Ground-state positivity for an Ising–XXZ model on a star with three arms

Each site has a spin ½ with Pauli matrices X, Y, Z, and a string is a product of these. Without a trial state, bound ⟨O⟩ from below in every ground state, for
  (a) H = Z₁Z₂ + Z₁Z₃ + Z₁Z₄ + X₁X₂ + Y₁Y₂
    O = −Y₁Y₂
  (b) H = −Z₁Z₂ − Z₁Z₃ − Z₁Z₄ + 4X₁X₂ + 4Y₁Y₂
    O = −Y₁Y₂

Lower bounds are rounded down. Percentages come from the rounded numbers as printed.

(a) No operator A can lower a ground state's energy E₀, so ⟨A†[H, A]⟩ = ⟨A†(H − E₀)A⟩ ≥ 0. Write Re for the Hermitian part. Squares have nonnegative means in any state. Take
  A₁ = Z₁Y₂ + iX₂
    [H, A₁] = −2iX₂ − 2Z₁Y₂ + 2Y₁Z₂ + 2iX₁
    Re(A₁†[H, A₁]) = −4 − 4Z₁Z₂ + 4X₁X₂ − 4Y₁Y₂
  A₂ = 3Z₂ − 2iY₁X₂
    [H, A₂] = 4Z₁ − 6iX₁Y₂ − 4X₁X₂Z₃ − 4X₁X₂Z₄ + 6iY₁X₂ − 4Z₂
    Re(A₂†[H, A₂]) = −24 + 24Z₁Z₂ − 26X₁X₂ − 8Z₁Z₃ − 8Z₁Z₄ − 26Y₁Y₂
  A₃ = 5 + 4Y₁Y₂ + 2Z₁Z₃ + 2Z₁Z₄
    A₃² = 49 + 40Y₁Y₂ + 20Z₁Z₃ + 20Z₁Z₄ + 8Z₃Z₄
Let W = 65Re(A₁†[H, A₁]) + 10Re(A₂†[H, A₂]) + 4A₃², and compare it with O term by term:
operator | coefficient in W | in 360·O
Y₁Y₂ | 65·(−4) + 10·(−26) + 4·40 = −360 | −360
Z₁Z₂ | 65·(−4) + 10·24 = −20 | 0
X₁X₂ | 65·4 + 10·(−26) = 0 | 0
Z₁Z₃ | 10·(−8) + 4·20 = 0 | 0
Z₁Z₄ | 10·(−8) + 4·20 = 0 | 0
Z₃Z₄ | 4·8 = 32 | 0
1 | 65·(−4) + 10·(−24) + 4·49 = −304 | 0
So 360·O = W + 304 + 20Z₁Z₂ − 32Z₃Z₄. As ⟨W⟩ ≥ 0 and no string's mean exceeds 1 in size, ⟨O⟩ ≥ (304 − 20 − 32)/360 = 7/10 = 0.7.

Numerically (uncertified) the least mean is 0.707, of which the bound proves over 99%.

(b) A commutator with H has mean 0 in any eigenstate. Take
  A₁ = X₁ − 3iY₁Z₂ − 4X₂
    [H, A₁] = 30iY₁Z₂ + 6X₁ − 2iY₁Z₃ + 6X₁Z₂Z₃ − 2iY₁Z₄ + 6X₁Z₂Z₄ + 24X₂
    Re(A₁†[H, A₁]) = −180 − 12Z₁Z₂ − 192Y₁Y₂ + 20Z₁Z₃ + 12Z₂Z₃ + 20Z₁Z₄ + 12Z₂Z₄
  A₂ = X₂ − 4iZ₁Y₂ + Z₁X₂Z₃ + Z₁X₂Z₄ − 4X₁
    [H, A₂] = 30iZ₁Y₂ + 8X₂ − 2iY₂Z₃ − 2iY₂Z₄ + 32X₁
    Re(A₂†[H, A₂]) = −240 + 6Z₁Z₂ − 28Z₂Z₃ − 28Z₂Z₄ − 248Y₁Y₂ + 16Z₁Z₃ + 16Z₁Z₄ + 4Z₁Z₂Z₃Z₄
  i[H, X₁Y₂Z₃]/2 = Y₁Y₂ + Y₁Y₂Z₃Z₄ − 4Z₂Z₃ + 4Z₁Z₃, whose mean is 0
  i[H, X₁Y₂Z₄]/2 = Y₁Y₂Z₃Z₄ + Y₁Y₂ − 4Z₂Z₄ + 4Z₁Z₄, whose mean is 0
Let W = Re(A₁†[H, A₁]) + 3Re(A₂†[H, A₂]) − 17(i[H, X₁Y₂Z₃]/2) − 17(i[H, X₁Y₂Z₄]/2):
operator | in W | in 970·O
Y₁Y₂ | −192 + 3·(−248) − 17 − 17 = −970 | −970
Z₁Z₂ | −12 + 3·6 = 6 | 0
Z₁Z₃ | 20 + 3·16 − 17·4 = 0 | 0
Z₂Z₃ | 12 + 3·(−28) − 17·(−4) = −4 | 0
Z₁Z₄ | 20 + 3·16 − 17·4 = 0 | 0
Z₂Z₄ | 12 + 3·(−28) − 17·(−4) = −4 | 0
Z₁Z₂Z₃Z₄ | 3·4 = 12 | 0
Y₁Y₂Z₃Z₄ | −17 − 17 = −34 | 0
1 | −180 + 3·(−240) = −900 | 0
So 970·O = W + 900 − 6Z₁Z₂ + 4Z₂Z₃ + 4Z₂Z₄ − 12Z₁Z₂Z₃Z₄ + 34Y₁Y₂Z₃Z₄. Thus ⟨O⟩ ≥ (900 − 6 − 4 − 4 − 12 − 34)/970 = 84/97 ≥ 0.8659.

Numerically the least mean is 0.970, of which the bound proves 89%.